Barta and Temple with polynomials for a Coulomb-plus-linear potential in a ball

(a) A particle in the unit ball, with ψ = 0 on the boundary, has H = −∇² + V with V = 4/r − 4r (ħ²/2m = 1). E₀ is its lowest energy. Enclose E₀.
(b) As in (a), with V = 4/r − 20r.

Bounds are rounded outwards (lower ones down, upper ones up), the second level without V is rounded down, and energy variances are rounded up. Gaps and percentages come from the rounded numbers as printed.

(a) The ground state has no node, so work among radial states. Here ∇²ψ = ψ″ + 2ψ′/r, with weight r².

If ψ > 0 inside, Barta's inequality gives E₀ ≥ inf U, where U = Hψ/ψ.

For ψ = (1 − r)(1 + 3r) = 1 + 2r − 3r², Hψ = 26 − 16r − 8r² + 12r³, and
  (1 − r)(1 + 3r)(U − 55/4) = 49/4 − 87r/2 + 133r²/4 + 12r³ = (r − 1/2)²(44 + 12r) + (5/4)(1 − r)² ≥ 0
so E₀ ≥ 55/4 = 13.75.

For ψ = (1 − r)(1 + 3r − 2r²) = 1 + 2r − 5r² + 2r³, Hψ = 38 − 48r + 20r³ − 8r⁴, and
  (1 − r)(1 + 3r − 2r²)(U − 44/3) = 70/3 − 232r/3 + 220r²/3 − 28r³/3 − 8r⁴ = (r − 2/3)²(1 − r)(28 + 8r) + (200/9)(r − 7/10)² ≥ 0
so E₀ ≥ 44/3 > 14.66.

Without V the second level of this sector is 4π² > 39. As
  rV = 4 − 4r² = (1 − r)(4 + 4r) ≥ 0
H's second level is E₁ ≥ 39 = ρ. If E₁ ≥ ρ, then (H − E₀)(H − ρ) ≥ 0, so a state of mean energy η < ρ and variance σ² gives Temple's bounds η − σ²/(ρ − η) ≤ E₀ ≤ η.

For ψ = 1 + 2r − 5r² + 2r³, (H − 17)ψ = 21 − 82r + 85r² − 14r³ − 8r⁴. Averaging over the normalized measure, ⟨rⁿ⟩ = 3/(n + 3). Then
  ‖ψ‖² = ⟨1 + 4r − 6r² − 16r³ + 33r⁴ − 20r⁵ + 4r⁶⟩ = 1 + 3 − 18/5 − 8 + 99/7 − 15/2 + 4/3 = 79/210
  (ψ, (H − 17)ψ) = ⟨21 − 40r − 184r² + 608r³ − 625r⁴ + 224r⁵ + 12r⁶ − 16r⁷⟩ = 21 − 30 − 552/5 + 304 − 1875/7 + 84 + 4 − 24/5 = −2/35
  ‖(H − 17)ψ‖² = ⟨441 − 3444r + 10294r² − 14528r³ + 9185r⁴ − 1068r⁵ − 1164r⁶ + 224r⁷ + 64r⁸⟩ = 441 − 2583 + 30882/5 − 7264 + 27555/7 − 801/2 − 388 + 336/5 + 192/11 = 2297/770
so η = 17 + (−2/35)/(79/210) = 1331/79 and σ² = (2297/770)/(79/210) − (12/79)² < 7.91. Thus E₀ ≥ 1331/79 − 7.91/(39 − 1331/79) > 16.49.

So 16.49 ≤ E₀ ≤ 16.85, a gap of 3.4% of the kinetic energy (10.6). Numerically (uncertified) E₀ ≈ 16.708. On the same scale the lower bounds 13.75, 14.66 and 16.49 miss it by 28%, 19% and 2.1%, and the upper by 1.3%.

(b) For ψ = (1 − r)(1 + 3r) = 1 + 2r − 3r², Hψ = 26 − 32r − 40r² + 60r³, and
  (1 − r)(1 + 3r)(U − 9/2) = 43/2 − 41r − 53r²/2 + 60r³ = (r − 2/3)²(100/3 + 60r) + (121/6)(r − 19/33)² ≥ 0
so E₀ ≥ 9/2 = 4.5.

As
  r(V + 16) = 4 + 16r − 20r² = (1 − r)(4 + 20r) ≥ 0
H's second level is E₁ ≥ 39 − 16 = 23 = ρ.

For ψ = 1 + 3r − 6r² + 2r³, (H − 8)ψ = −2/r + 40 − 92r − 4r² + 104r³ − 40r⁴. Averaging over the normalized measure, ⟨rⁿ⟩ = 3/(n + 3). Then
  ‖ψ‖² = ⟨1 + 6r − 3r² − 32r³ + 48r⁴ − 24r⁵ + 4r⁶⟩ = 1 + 9/2 − 9/5 − 16 + 144/7 − 9 + 4/3 = 127/210
  (ψ, (H − 8)ψ) = ⟨−2/r + 34 + 40r − 524r² + 724r³ + 112r⁴ − 752r⁵ + 448r⁶ − 80r⁷⟩ = −3 + 34 + 30 − 1572/5 + 362 + 48 − 282 + 448/3 − 24 = −1/15
  ‖(H − 8)ψ‖² = ⟨4/r² − 160/r + 1968 − 7344r + 7728r² + 9216r³ − 22320r⁴ + 6528r⁵ + 11136r⁶ − 8320r⁷ + 1600r⁸⟩ = 12 − 240 + 1968 − 5508 + 23184/5 + 4608 − 66960/7 + 2448 + 3712 − 2496 + 4800/11 = 4408/385
so η = 8 + (−1/15)/(127/210) = 1002/127 and σ² = (4408/385)/(127/210) − (14/127)² < 19. Thus E₀ ≥ 1002/127 − 19/(23 − 1002/127) = 85073/12827 > 6.63.

So 6.63 ≤ E₀ ≤ 7.89, a gap of 11% of the kinetic energy (11.5). Numerically (uncertified) E₀ ≈ 7.622. On the same scale the lower bounds 4.50 and 6.63 miss it by 27% and 8.6%, and the upper by 2.3%.